Inner projections for two electrons on a sphere, with truncated Coulomb repulsion

Two electrons on the surface of a sphere in ℝ³ have H = −½(∇₁² + ∇₂²) + V, with V = 0.5/(0.5 + r) along the chord r, for unit radius. E is the lowest level of symmetry ¹S, whose states are functions of r alone.

Bounds are rounded outwards (lower ones down, upper ones up). Gaps come from the printed numbers.

Write the state as f(r) times the free state with orbital momenta 0 and 0. On f, H = K + V, and means ⟨…⟩ have the weight r on [0, 2]. Here Krᵏ = ¼k(k + 2) rᵏ − k² rᵏ⁻², so Kr² = −4 + 2r² and Kr³ = −9r + (15/4)r³. Its levels are 0, 2, 6, … ⟨Krᵏ⟩ = 0 and ⟨r⟩ = 4/3 give ⟨r²⟩ = 2, ⟨r³⟩ = 16/5, ⟨r⁴⟩ = 16/3, ⟨r⁵⟩ = 64/7, ⟨r⁶⟩ = 16 and ⟨r⁷⟩ = 256/9.

Schwarz's inequality gives V ≥ |g⟩⟨g|/⟨g²/V⟩ for any g. Choosing g = (K − ε)f makes this weaker repulsion solvable: it lifts as many of K's levels above ε as the quadratic form G = ⟨fg⟩ + ⟨g²/V⟩ has negative directions. Try f = 1, with Kf = 0 and 1/V = (0.5 + r)/0.5:
⟨(0.5 + r)f²⟩ = ⟨1/2 + r⟩ = 1/2 + 4/3 = 11/6.
So G = (11/3)ε² − ε, negative from 0 to 0.273. Hence E ≥ 0.272.

At ε = 0.293, one level must be lifted:
f = 1 + 0.084r² − 0.021r³
g = −0.629 + 0.189r + 0.143388r² − 0.072597r³
⟨fg⟩ ≈ ⟨−0.629 + 0.189r + 0.090552r² − 0.043512r³ + 0.008075592r⁴ − 0.009109296r⁵ + 0.001524537r⁶⟩ ≈ −0.35096
⟨g²/V⟩ ≈ ⟨0.395641 + 0.55352r − 0.6201851r² − 0.1437945r³ + 0.2841738r⁴ − 0.03458217r⁵ − 0.03636783r⁶ + 0.01054065r⁷⟩ ≈ 0.35051.
G ≈ −0.00045 < 0, so E ≥ 0.293. Bazley's projection on 1, 2, 4, 8 and 16 of K's eigenfunctions gives 0.272, 0.2891, 0.29348, 0.294247 and 0.2943338.

Building f from the first n of 1, r², r³, …, with Rayleigh–Ritz in the same, encloses E. Gaps are relative to V's shift of this level, about 0.294.
n | lower | upper | gap | time
2 | 0.2891 | 0.2947 | 1.9% | 10 ms
3 | 0.29338 | 0.29437 | 0.34% | 10 ms
4 | 0.29418 | 0.29435 | 0.058% | 20 ms
6 | 0.2943372 | 0.2943410 | 0.0013% | 20 ms
8 | 0.294340882 | 0.294340963 | 2.8×10⁻⁵% | 40 ms
So 0.294340882 ≤ E ≤ 0.294340963.